How a potential on C3 polarizes the rest of 2-aminothiophene

2-Aminothiophene, C₄H₅NS, is the planar ring S–C(NH₂)–CH–CH–CH, numbered 1 to 5 in that order, with N6 on C2. The ring atoms lie on a circle in the yz plane, with z pointing from its centre to S1 and numbers increasing from +z towards +y, and outside bonds are radial (120° angles within substituents). It has S1–C2 = 1.73, C2–C3 = 1.40, C3–C4 = 1.42, C4–C5 = 1.38, C5–S1 = 1.73, C2–N6 = 1.37, N–H = 1.01 and C–H = 1.09 Å. Ĥ is the Coulomb Hamiltonian of 8 π electrons (44 more are frozen) in 6 orbitals: π₁² π₂² π₃² π₄² of Hartree–Fock (RHF) in cc-pVDZ, and the 2 virtual π combinations closest to the STO-3G space. Its rounded integrals define a finite-basis problem, not the continuum one. Energies are in Eh, with totals counted from E(RHF) = −606.334 Eh. The Fock levels are π₁ −0.545 (30% each on C2 and N6), π₂ −0.452 (44% on N6), π₃ −0.335 (52% on S1), π₄ −0.272 (33% on C5), π₅ 0.245 (35% on C2) and π₆ 0.373 (36% on C4). Percentages are uncertified weights of orbitals on atoms and, below, of vectors in excitations i → a of the RHF determinant (only the largest are listed).

ψ is the lowest of 105 ¹A′ states (in Cs), with energy E₀. Let O_b be the number of π electrons on atom b, in Löwdin-orthogonalized projections of the valence STO-3G functions. Adding −εO_a to Ĥ, where a is C3, changes ⟨O_b⟩ by εR_b to first order. Bound R_b, first when b is N6. Bounds are rounded outwards. Widths are taken from the printed bounds; other table entries, intermediate steps and diagnostics use unrounded values.

As an exception, the self-response's ratio to the uncoupled one comes from the printed numbers. Its range is rounded outwards.

R_b = 2⟨f|K⁻¹|g⟩, where K = Ĥ − E₀, and f and g are the parts of O_aψ and O_bψ orthogonal to ψ. An untimed diagonalization, then verified, supplies ψ and the gap in K ⪰ Δ for each symmetry in which f has a part:
symmetry | states | lowest state | Δ | f consists of | ‖f‖ | ‖g‖ | ⟨f, g⟩
¹A′ | 104 | 46% π₃ → π₅ | 0.300 | 34% π₃ → π₆ and 31% π₄ → π₆ | 0.6075 | 0.3554 | −0.0292

For any x and y, with residuals r = f − Kx and s = g − Ky, J = ⟨f, y⟩ + ⟨x, s⟩ is off by ⟨r|K⁻¹|s⟩. As ‖2K⁻¹ − 1/Δ‖ ≤ 1/Δ, R_b lies in 2J + (⟨r, s⟩ ± ‖r‖‖s‖)/Δ (Barnsley–Robinson). With x = y = 0 this is (−0.02916 ± 0.6075×0.3554)/0.300 ≈ [−0.82, 0.63]. Taking x = f/ω, with f's mean excitation energy ω = 0.501, and y likewise, gives −0.2021 + (−0.0009318 ± 0.1362×0.08046)/0.300 ≈ [−0.242, −0.168]. Later rows make J stationary in larger spaces: the span of O_cψ over all atoms c, or excitations of the determinant. Widths are relative to the uncertified R_b = −0.216.
x and y | dimension | ms | 2J | centre shift | ± | R_b | relative width | R_a
x = y = 0 | 0 | 1 | 0 | −0.097 | 0.72 | [−0.82, 0.63] | 671% | [0.00, 2.47]
x ∝ f, y ∝ g | 1 | 1 | −0.2021 | −0.0031 | 0.0365 | [−0.242, −0.168] | 34% | [1.47, 1.60]
span of all O_cψ | 5 | 2 | −0.2094 | −0.0064 | 0.021 | [−0.237, −0.194] | 20% | [1.497, 1.592]
singles | 8 | 1 | −0.17 | −0.076 | 0.247 | [−0.50, 0.01] | 236% | [1.35, 2.00]
up to doubles | 44 | 2 | −0.199 | −0.031 | 0.12 | [−0.36, −0.11] | 116% | [1.45, 1.82]
up to triples | 84 | 2 | −0.215 | −0.0042 | 0.0088 | [−0.229, −0.210] | 8.8% | [1.543, 1.561]

The 5 vectors made from the correlated ψ give an interval 5.8 times narrower than the 44 excitations of the determinant.

For all atoms, beside the uncertified sum over uncoupled RHF orbitals:
b | bonds from C3 | ⟨f, g⟩ | uncoupled | x ∝ f, y ∝ g | span of all O_cψ | up to triples | first of all the trial spaces to fix the sign
C3 | 0 | 0.3691 | 1.375 | [1.47, 1.60] | [1.497, 1.592] | [1.543, 1.561] | x ∝ f, y ∝ g
C2 | 1 | −0.2073 | −0.803 | [−0.92, −0.78] | [−0.911, −0.816] | [−0.878, −0.860] | x ∝ f, y ∝ g
C4 | 1 | −0.1227 | −0.300 | [−0.498, −0.401] | [−0.488, −0.409] | [−0.4561, −0.4470] | x ∝ f, y ∝ g
S1 | 2 | −0.0110 | −0.085 | [−0.14, −0.03] | [−0.132, −0.049] | [−0.102, −0.080] | x ∝ f, y ∝ g
C5 | 2 | 0.0011 | −0.035 | [−0.01, 0.13] | [0.025, 0.122] | [0.071, 0.088] | span of all O_cψ
N6 | 2 | −0.0292 | −0.153 | [−0.242, −0.168] | [−0.237, −0.194] | [−0.229, −0.210] | x ∝ f, y ∝ g

Alternation of the sign with the number of bonds provably fails at S1 and N6. The uncoupled estimate has the wrong sign at C5. By the best bounds on R_a, the self-response is 1.12 to 1.14 times the uncoupled one.